Ground-state phase diagram of the Ising model on the oblique lattice

The infinite oblique lattice consists of the integer points (x, y), with metric R² = 3x² + 2xy + 4y². Each site has a spin σ = ±1, and H = Σ J σᵢσⱼ, counting each pair once, with couplings labelled by symmetry class.

class | R² | example | pairs per site
1 | 3 | (0,0) to (1,0) | 1
2 | 4 | (0,0) to (0,1) | 1
3 | 5 | (1,0) to (0,1) | 1
8′ | 20 | (0,0) to (2,1), no site at its midpoint | 1

Bound the ground-state energy per site, E₀, for all real J₁, J₂, J₃ and J₈′.

With spatial averages C = ⟨σᵢσⱼ⟩, the energy per site is E = J₁C₁ + J₂C₂ + J₃C₃ + J₈′C₈′. An inequality that holds in every state of a small cluster can be averaged over all the cluster's symmetry images. That makes it a linear constraint on these moments in any configuration, periodic or not. Below, a, b, c, … are the values on a cluster's sites, in order, and brackets give the classes of their pairs.

On the triangle a (0,0), b (1,0), c (0,1) [ab in class 1; ac in 2; bc in 3], ⟨(b+c−a)²⟩ = 3 − 2C₁ − 2C₂ + 2C₃ ≥ 1, as the sum is odd, so L₁ = 1 − C₁ − C₂ + C₃ ≥ 0.
On the sites of L₁, (a−b+c)² ≥ 1 gives L₂ = 1 − C₁ + C₂ − C₃ ≥ 0.
On the sites of L₁, (a+b−c)² ≥ 1 gives L₃ = 1 + C₁ − C₂ − C₃ ≥ 0.
On the sites of L₁, (a+b+c)² ≥ 1 gives L₄ = 1 + C₁ + C₂ + C₃ ≥ 0.
On the parallelogram a (1,1), b (0,1), c (0,0), d (−1,0) [ab, cd in 1; bc in 2; da in 8′], one of a = b, b = c, c = d, d ≠ a must fail. Their failure rates obey 2(1 − C₁)/2 + (1 − C₂)/2 + (1 + C₈′)/2 ≥ 1, or L₅ = 2 − 2C₁ − C₂ + C₈′ ≥ 0.
On the parallelogram a (0,0), b (−1,0), c (1,1), d (0,1) [ab, cd in 1; da in 2; bc in 8′], one of a = b, b = c, c = d, d ≠ a must fail. Their failure rates obey 2(1 − C₁)/2 + (1 − C₈′)/2 + (1 + C₂)/2 ≥ 1, or L₆ = 2 − 2C₁ + C₂ − C₈′ ≥ 0.
On the parallelogram a (0,1), b (0,0), c (−1,0), d (1,1) [bc, da in 1; ab in 2; cd in 8′], one of a = b, b ≠ c, c ≠ d, d ≠ a must fail. Their failure rates obey (1 − C₂)/2 + 2(1 + C₁)/2 + (1 + C₈′)/2 ≥ 1, or L₇ = 2 + 2C₁ − C₂ + C₈′ ≥ 0.
On the parallelogram a (1,1), b (−1,0), c (0,0), d (0,1) [bc, da in 1; cd in 2; ab in 8′], one of a = b, b ≠ c, c ≠ d, d ≠ a must fail. Their failure rates obey (1 − C₈′)/2 + 2(1 + C₁)/2 + (1 + C₂)/2 ≥ 1, or L₈ = 2 + 2C₁ + C₂ − C₈′ ≥ 0.

These, with the obvious 1 + C₈′ ≥ 0 and 1 − C₈′ ≥ 0, enclose a polytope with 10 vertices. As E is linear, its least value at a vertex bounds E₀ from below.

vertex | k with Lₖ = 0 | C₁ | C₂ | C₃ | C₈′ | E
I | 1, 2, 3, 5, 6 | 1 | 1 | 1 | 1 | J₁ + J₂ + J₃ + J₈′
II | 1, 2, 4, 5, 6 | 1 | −1 | −1 | −1 | J₁ − J₂ − J₃ − J₈′
III | 1, 3, 4, 7, 8 | −1 | 1 | −1 | 1 | J₂ + J₈′ − J₁ − J₃
IV | 2, 3, 4, 7, 8 | −1 | −1 | 1 | −1 | J₃ − J₁ − J₂ − J₈′
V | 2, 3, 8 | −1/3 | −1/3 | 1 | 1 | (3J₃ + 3J₈′ − J₁ − J₂)/3
VI | 1, 3, 5, 7 | 0 | 1 | 0 | −1 | J₂ − J₈′
VII | 2, 4, 6, 8 | 0 | −1 | 0 | 1 | J₈′ − J₂
VIII | 2, 3, 5 | 1/3 | 1/3 | 1 | −1 | (J₁ + J₂ + 3J₃ − 3J₈′)/3
IX | 1, 4, 6 | 1/3 | −1/3 | −1 | 1 | (J₁ − J₂ − 3J₃ + 3J₈′)/3
X | 1, 4, 7 | −1/3 | 1/3 | −1 | −1 | (J₂ − J₁ − 3J₃ − 3J₈′)/3

Periodic structures realize these:
I: σ = +1 everywhere.
II: σ = −1 only where y ≡ 0 mod 2 (2-site cell).
III: σ = −1 only where x ≡ 0 mod 2 (2-site cell).
IV: σ = −1 only where x + y ≡ 0 mod 2 (2-site cell).
V: σ = +1 only where x + y ≡ 0 mod 3 (3-site cell).
VI: σ = −1 only where x ≡ 0, 1 mod 4 (4-site cell).
VII: σ = −1 only where x + 2y ≡ 0, 1 mod 4 (4-site cell).
VIII: σ = −1 only where x + y ≡ 0, 1, 2 mod 6 (6-site cell).
IX: σ = −1 only where x − 2y ≡ 0, 1, 2 mod 6 (6-site cell).
X: σ = −1 only where 2x − y ≡ 0, 1, 2 mod 6 (6-site cell).

As all 10 are realized, the bound is always exact. A realized vertex is a ground state wherever no adjacent vertex (in brackets) is lower, for example:
VIII: J₁ + J₂ + 3J₈′ ≥ 0 (I), J₁ ≥ 2J₂ + 3J₃ (II), J₁ + J₂ ≤ 0 (IV), 2J₂ ≥ J₁ + 3J₃ (VI).
IX: J₁ + 2J₂ + 3J₃ ≥ 0 (I), J₁ ≥ J₂ + 3J₈′ (II), J₂ ≥ J₁ (III), 3J₃ ≥ J₁ + 2J₂ (VII).
X: J₁ ≥ J₂ (II), J₂ + 3J₈′ ≥ J₁ (III), 3J₃ ≥ J₁ + 2J₂ (IV), J₁ + 2J₂ + 3J₃ ≥ 0 (VI).

The last table starts from the box in which each moment has its own range, and admits the Lₖ by cluster size. It counts the region's vertices and those that a structure realizes. The searches whose results were kept took 0.2 s.

inequalities | vertices | realized | relative volume
none | 16 | 4 | 3.60
up to 3 sites | 8 | 4 | 1.20
up to 4 sites | 10 | 10 | 1.00